Temple and Schur bounds for Fe₄ as a sulfide-bridged cubane

Sites 1, 2 are Fe³⁺ (s = 5/2); sites 3, 4 are Fe²⁺ (s = 2). H = Σ J Sᵢ·Sⱼ over 6 bonds (model values, cm⁻¹):
J = 300 on 1–4
J = 250 on 1–2, 1–3, 2–3, 2–4
J = 50 on 3–4
Bound E(S), the lowest energy of total spin S, and find the ground state's spin.

Bounds are rounded outwards (lower ones down, upper ones up), and the squared elements w and the terms of Schur's sum are rounded up. Errors and differences come from the printed numbers.

With S(…) summing spins, H is H₀ = 50 S₃·S₄ + 250 S₁·S(3,4) + 250 S(1,3,4)·S₂ plus V = 50 S₁·S₄. If S(3,4) and S(1,3,4) have spins a and b, H₀ has Kambe's levels ε = −100 a(a+1) + 125 S(S+1) − 2487.5. Also 50 S₁·S₄ ≥ −50×2×(5/2 + 1) = −350.

By Weyl, a sector's nth level is at least its nth ε − 350; ρ is this bound for n = 2. Its first Kambe state has ⟨H⟩ = η ≥ E, where each bond of V adds J × projection factors × the dot product of the groups it joins. V's squared elements w to other states follow from 6j symbols, and only nonzero ones are listed. Temple gives E ≥ η − Σw/(ρ − η) if η < ρ. The Schur complement gives E ≥ L if L < ρ and Σ w/(ε − 350 − L) ≤ η − L.

S = 0, 5 multiplets: (a, b) = (4, 5/2) at ε = −4487.5, (3, 5/2) at −3687.5, (2, 5/2) at −3087.5, (1, 5/2) at −2687.5, …
  η = −4487.5 + 50×(1/2)×(−10) = −4737.5, and ρ = −4037.5.
  To (3, 5/2) at −3687.5: w = 50²×20/7 < 7143
  Temple: E ≥ −4737.5 − 7143/700 ≥ −4747.71.
  Schur: L = −4747.56 works, as 7143/710.06 ≤ 10.06 ≤ 10.06.

S = 1, 13 multiplets: (a, b) = (4, 3/2) at ε = −4237.5, (4, 5/2) at −4237.5, (4, 7/2) at −4237.5, (3, 3/2) at −3437.5, …
  η = −4237.5 + 50×(1/2)×(−25/2) = −4550. The lowest ε is degenerate, so Weyl's E ≥ −4587.5 stands.

Diagonalization certifies −4745.4640 ≤ E(0) ≤ −4745.4639. Errors from that upper end, relative to η − E ≈ −4737.5 + 4745.4639 = 7.9639, with Schur and Ritz keeping the lowest Kambe states exactly:
  Weyl: ≥ −4837.5 (1156%)
  Temple: ≥ −4747.71 (28%)
  1 state: ≥ −4747.56 (26%), ≤ −4737.5 (100%)
  2 states: ≥ −4745.484 (0.25%), ≤ −4745.367 (1.2%)
  3 states: ≥ −4745.4641 (<0.01%), ≤ −4745.4630 (0.011%)
Second-order perturbation theory, −4737.5 − 7143/800 ≈ −4746.43, is too low by 12% of η − E.

For other spins Weyl gives E(2) ≥ −4087.5 from (4, 3/2), E(3) ≥ −3337.5 from (4, 3/2), E(4) ≥ −2337.5 from (4, 3/2), and no less for the rest. So S = 0 is lowest, by between −4587.5 + 4745.4639 = 157.9639 and −4550 + 4745.464 = 195.464 cm⁻¹.